A lower bound worked in full for HPNH with P–N at 2.7 Å, (4e, 4o)

The model geometry is planar Cs, with these bond lengths in Å: P–N 1.58; N–H1 1.03; P–H2 1.45. Angles: H1–N–P 109°, H2–P–N 99°. Dihedral: H1–N–P–H2 180°. From there P–N is set to 2.7 Å, the pieces moving rigidly. H is the Coulomb Hamiltonian of 4 electrons in the 4 natural orbitals of a ¹A′ CASSCF/cc-pVDZ solution, with 10 inner orbitals (9 a′, 1 a″) kept full.

Orbitals (Cs labels; main atomic weights):
1 (a′): σ(P–N); N 2p 53%, P 3p 47%
2 (a″): π(P–N); N 2p 50%, P 3p 50%
3 (a″): π*(P–N); P 3p 50%, N 2p 50%
4 (a′): σ*(P–N); P 3p 52%, N 2p 46%

With E_pq = Σ_σ a†_pσ a_qσ, and leaving out the constant energy of the nuclei and inner orbitals, H = Σ h_pq E_pq + ½ Σ (pq|rs)(E_pq E_rs − δ_qr E_ps). The integrals below, rounded to whole millihartrees (mEh), define this finite model, whose lower bounds say nothing about the continuum. Those not related to them by permutation symmetry are zero.
h₁₁ = −1396, h₂₂ = −1318, h₃₃ = −1293, h₄₄ = −1282, h₁₄ = 196, h₂₃ = 208
(11|11) = 391, (22|22) = 364, (33|33) = 376, (44|44) = 404, (11|22) = 347, (11|33) = 349, (11|44) = 392, (22|33) = 369, (22|44) = 353, (33|44) = 358
(12|12) = 16, (13|13) = 14, (14|14) = 171, (23|23) = 185, (24|24) = 16, (34|34) = 17
(11|14) = −73, (11|23) = −70, (12|13) = −3, (12|24) = −2, (12|34) = 15, (13|24) = 14, (13|34) = −3, (14|22) = −58, (14|23) = 150, (14|33) = −59, (14|44) = −65, (22|23) = −68, (23|33) = −67, (23|44) = −61, (24|34) = −2

Enclose its lowest singlet energy E by a trial state and a certificate short enough to check.

Energy bounds are rounded outwards (lower ones down, upper ones up), and floors on eigenvalues and the certificate's constant are rounded down. Gaps come from the printed energies.

The determinant Φ with occupations |2200⟩ has E₀ = 2h₁₁ + 2h₂₂ + (11|11) + (22|22) + 4(11|22) − 2(12|12) = −3317. These orthogonal functions have its spin:
E₃₂²Φ/2, with coupling to Φ (23|23) = 185, lies −2h₂₂ + 2h₃₃ − (22|22) + (33|33) − 4(11|22) + 4(11|33) + 2(12|12) − 2(13|13) = 74 above it
E₄₁²Φ/2, with coupling to Φ (14|14) = 171, lies −2h₁₁ + 2h₄₄ − (11|11) + (44|44) − 4(11|22) + 4(22|44) + 2(12|12) − 2(24|24) = 265 above it
E₃₁²E₄₂²Φ/4, with coupling to Φ 0
E₃₁E₄₂Φ, with squared norm 4 and coupling to Φ 4(13|24) − 2(14|23) = −244
On Φ and these, H − E₀ has the lower triangle [0; 185, 74; 171, 0, 265; 0, 171, 185, 345; −244, −330, −330, −244, 126]. The coefficients 1, −0.97, −0.59, 0.4, −0.16 give E ≤ −3317 − 615.8213/2.5514 ≤ −3558.36. Full CI, which is numerically exact, gives E ≤ −3570.768, so the correlation energy E₀ − E is 253.768 mEh.

On 4 electrons, H is a sum over pairs of K = (h + h′)/3 + v, where h and h′ act on the pair's two electrons and v is their repulsion. A singlet has on average 3 singlet and 3 triplet pairs. Each costs at least K's lowest eigenvalue for its spin (the D condition). The normalized pair 11 has 2×(−1396)/3 + 391 = −539.7, and 12 has (−1396 − 1318)/3 + 347 ± 16. Here are K's blocks, as rounded lower triangles, each with a floor on its eigenvalues that was proved by exact elimination.
Singlet 11, 14, 22, 23, 33, 44: [−539.7; −10.8, −329.7; 16.0, −2.8, −514.7; −4.2, 29.0, 1.9, −316.3; 14.0, −4.2, 185.0, 3.3, −486.0; 171.0, 0.5, 16.0, −2.8, 17.0, −450.7] ≥ −686.2
Singlet 12, 13, 24, 34: [−541.7; −3.7, −533.3; 5.3, 165.0, −497.7; 164.0, 3.3, 6.3, −483.3] ≥ −684.3
Triplet 12, 13, 24, 34: [−573.7; 2.3, −561.3; −9.3, −135.0, −529.7; −136.0, −9.3, 10.3, −517.3] ≥ −686.8
Triplet 14, 23: [−671.7; 1.0, −686.3] ≥ −686.5
So E ≥ −3×686.2 − 3×686.8 = −4119.0, a gap of 216% of the correlation energy.

Holes give the Q condition. The full shell has the Fock elements F₁₁ = −1396 + 391 + 2×347 − 16 + 2×349 − 14 + 2×392 − 171 = 970, F₂₂ = −1318 + 364 + 2×347 − 16 + 2×369 − 185 + 2×353 − 16 = 967, F₃₃ = −1293 + 376 + 2×349 − 14 + 2×369 − 185 + 2×358 − 17 = 1019, F₄₄ = −1282 + 404 + 2×392 − 171 + 2×353 − 16 + 2×358 − 17 = 1124, F₁₄ = −171 and F₂₃ = −184, and the energy tr(h + F) = −1209. Its 4 holes have −F for h and the same repulsion, and form 3 singlet and 3 triplet pairs.
Singlet 11, 14, 22, 23, 33, 44: [−255.7; −22.6, −135.0; 16.0, −2.8, −280.7; −4.2, 29.0, −9.4, −108.0; 14.0, −4.2, 185.0, −8.0, −303.3; 171.0, −11.3, 16.0, −2.8, 17.0, −345.3] ≥ −479.1
Singlet 12, 13, 24, 34: [−282.7; −11.7, −300.0; −3.0, 165.0, −328.0; 164.0, −5.0, −1.7, −339.3] ≥ −481.0
Triplet 12, 13, 24, 34: [−314.7; −5.7, −328.0; −1.0, −135.0, −360.0; −136.0, −1.0, 2.3, −373.3] ≥ −484.2
Triplet 14, 23: [−477.0; 1.0, −478.0] ≥ −478.7
So E ≥ −1209 − 3×481.0 − 3×484.2 = −4104.6, a gap of 210%.

Subtracting squares first does better. Let γ_pq = ⟨E_pq⟩ and Γ_pq,rs = Σ_στ ⟨a†_pσ a†_qτ a_sτ a_rσ⟩ = Γ_qp,sr = Γ_rs,pq in a real state, so that ⟨H⟩ = Σ h_pq γ_pq + ½ Σ (pr|qs) Γ_pq,rs. ‖B‖² is ⟨B†B⟩ summed over any spin components, P†_pq = a†_p↑a†_q↓ + a†_q↑a†_p↓ (one term if p = q), and σ_pq = a†_p σ a_q with Pauli's matrices.
s₁ = ‖E₁₄ + 0.84E₂₃ + 0.75E₃₂ + 0.53E₄₁‖² = 0.2809γ₁₁ + 0.5625γ₂₂ + 0.7056γ₃₃ + γ₄₄ + 1.2809Γ₁₄,₄₁ + 1.2681Γ₂₃,₃₂ + 1.06Γ₁₁,₄₄ + 2.3904Γ₁₂,₄₃ + 2.475Γ₁₃,₄₂ + 1.26Γ₂₂,₃₃
s₂ = ‖P†₁₁ − 0.83P†₁₄ + 0.61P†₄₄‖² = 2.7499 − 1.6889γ₁₁ − 1.061γ₄₄ + 2.6726γ₁₄ + 0.5Γ₁₁,₁₁ + 0.6889Γ₁₄,₁₄ + 0.6889Γ₁₄,₄₁ + 0.18605Γ₄₄,₄₄ − 1.66Γ₁₁,₁₄ + 0.61Γ₁₁,₄₄ − 1.0126Γ₁₄,₄₄
s₃ = ‖E₃₄ + 0.64E₂₁ − 0.58E₂₄ − 0.29E₃₁‖² = 0.4937γ₁₁ + 1.3364γ₄₄ − 1.3224γ₁₄ + 0.4096Γ₁₂,₂₁ + 0.0841Γ₁₃,₃₁ + 0.3364Γ₂₄,₄₂ + Γ₃₄,₄₃ − 0.7424Γ₁₂,₂₄ − 0.3712Γ₁₂,₃₁ + 0.3364Γ₁₂,₃₄ + 1.28Γ₁₃,₂₄ − 0.58Γ₁₃,₃₄ − 1.16Γ₂₄,₄₃
s₄ = ‖σ₄₄ + 0.81σ₃₃ − 0.31σ₁₁‖² = 0.2883γ₁₁ + 1.9683γ₃₃ + 3γ₄₄ − 0.2883Γ₁₁,₁₁ + 0.5022Γ₁₃,₁₃ + 1.0044Γ₁₃,₃₁ + 0.62Γ₁₄,₁₄ + 1.24Γ₁₄,₄₁ − 1.9683Γ₃₃,₃₃ − 1.62Γ₃₄,₃₄ − 3.24Γ₃₄,₄₃ − 3Γ₄₄,₄₄
s₅ = ‖P†₁₁ + 0.67P†₂₂‖² = 1.4489 − γ₁₁ − 0.4489γ₂₂ + 0.5Γ₁₁,₁₁ + 0.22445Γ₂₂,₂₂ + 0.67Γ₁₁,₂₂

In ⟨H⟩ − 116.3s₁ − 16.6s₂ − 14s₃ − 4.9s₄ − 6.4s₅, these coefficients change:
constant: −2.7499×16.6 − 1.4489×6.4 ≥ −54.93
γ₁₁: −1396 − 0.2809×116.3 + 1.6889×16.6 − 0.4937×14 − 0.2883×4.9 + 6.4 ≈ −1402.56
γ₂₂: −1318 − 0.5625×116.3 + 0.4489×6.4 ≈ −1380.55
γ₃₃: −1293 − 0.7056×116.3 − 1.9683×4.9 ≈ −1384.71
γ₄₄: −1282 − 116.3 + 1.061×16.6 − 1.3364×14 − 3×4.9 ≈ −1414.1
γ₁₄: 392 − 2.6726×16.6 + 1.3224×14 ≈ 366.15
Γ₁₁,₁₁: 195.5 − 0.5×16.6 + 0.2883×4.9 − 0.5×6.4 ≈ 185.41
Γ₁₂,₂₁: 16 − 0.4096×14 ≈ 10.27
Γ₁₃,₁₃: 349 − 0.5022×4.9 ≈ 346.54
Γ₁₃,₃₁: 14 − 0.0841×14 − 1.0044×4.9 ≈ 7.9
Γ₁₄,₁₄: 392 − 0.6889×16.6 − 0.62×4.9 ≈ 377.53
Γ₁₄,₄₁: 171 − 1.2809×116.3 − 0.6889×16.6 − 1.24×4.9 ≈ 4.52
Γ₂₂,₂₂: 182 − 0.22445×6.4 ≈ 180.56
Γ₂₃,₃₂: 185 − 1.2681×116.3 ≈ 37.52
Γ₂₄,₄₂: 16 − 0.3364×14 ≈ 11.29
Γ₃₃,₃₃: 188 + 1.9683×4.9 ≈ 197.64
Γ₃₄,₃₄: 358 + 1.62×4.9 ≈ 365.94
Γ₃₄,₄₃: 17 − 14 + 3.24×4.9 ≈ 18.88
Γ₄₄,₄₄: 202 − 0.18605×16.6 + 3×4.9 ≈ 213.61
Γ₁₁,₁₄: −146 + 1.66×16.6 ≈ −118.44
Γ₁₁,₂₂: 16 − 0.67×6.4 ≈ 11.71
Γ₁₁,₄₄: 171 − 1.06×116.3 − 0.61×16.6 ≈ 37.6
Γ₁₂,₂₄: −4 + 0.7424×14 ≈ 6.39
Γ₁₂,₃₁: −6 + 0.3712×14 ≈ −0.8
Γ₁₂,₃₄: 28 − 0.3364×14 ≈ 23.29
Γ₁₂,₄₃: 300 − 2.3904×116.3 ≈ 22
Γ₁₃,₂₄: 30 − 1.28×14 = 12.08
Γ₁₃,₃₄: −6 + 0.58×14 = 2.12
Γ₁₃,₄₂: 300 − 2.475×116.3 ≈ 12.16
Γ₁₄,₄₄: −130 + 1.0126×16.6 ≈ −113.19
Γ₂₂,₃₃: 185 − 1.26×116.3 ≈ 38.46
Γ₂₄,₄₃: −4 + 1.16×14 = 12.24
Sharing each, unrounded, among its equal moments gives new integrals, and a new K.
Singlet 11, 14, 22, 23, 33, 44: [−564.21; 2.55, −556.84; 11.71, −2.83, −559.24; −4.24, 29.00, 1.89, −515.23; 14.00, −4.24, 38.46, 3.30, −527.85; 37.60, 6.26, 16.00, −2.83, 17.00, −515.51] ≥ −585.33
Singlet 12, 13, 24, 34: [−570.44; −1.07, −574.65; 6.22, 12.12, −567.26; 22.64, 3.08, 14.45, −548.12] ≥ −585.32
Triplet 12, 13, 24, 34: [−590.97; −0.27, −590.45; 0.17, −0.04, −589.84; 0.65, −0.96, 2.21, −585.87] ≥ −591.11
Triplet 14, 23: [−565.88; 1.00, −590.27] ≥ −590.32
So E ≥ −54.93 − 3×585.33 − 3×591.11 = −3584.25, a gap of 5.3%, and with the short trial state −3584.25 ≤ E ≤ −3558.36.

What each square buys, with the weights optimized afresh each time:
square | E ≥ with those up to it | E ≥ with all but it
s₁ | −3631.5 | −4119
s₂ | −3616.5 | −3623.6
s₃ | −3600.6 | −3608.2
s₄ | −3590.4 | −3596.3
s₅ | −3584.2 | −3590.4

A semidefinite program over all squares of aa, a†a† and a†a (DQG) certifies −3574.95 (a gap of 1.6%, in 0.04 s). Adding T1 and T2′, the sums of two squares of cubic operators whose three-electron terms cancel, gives −3571.101 (a gap of 0.13%, in 0.08 s).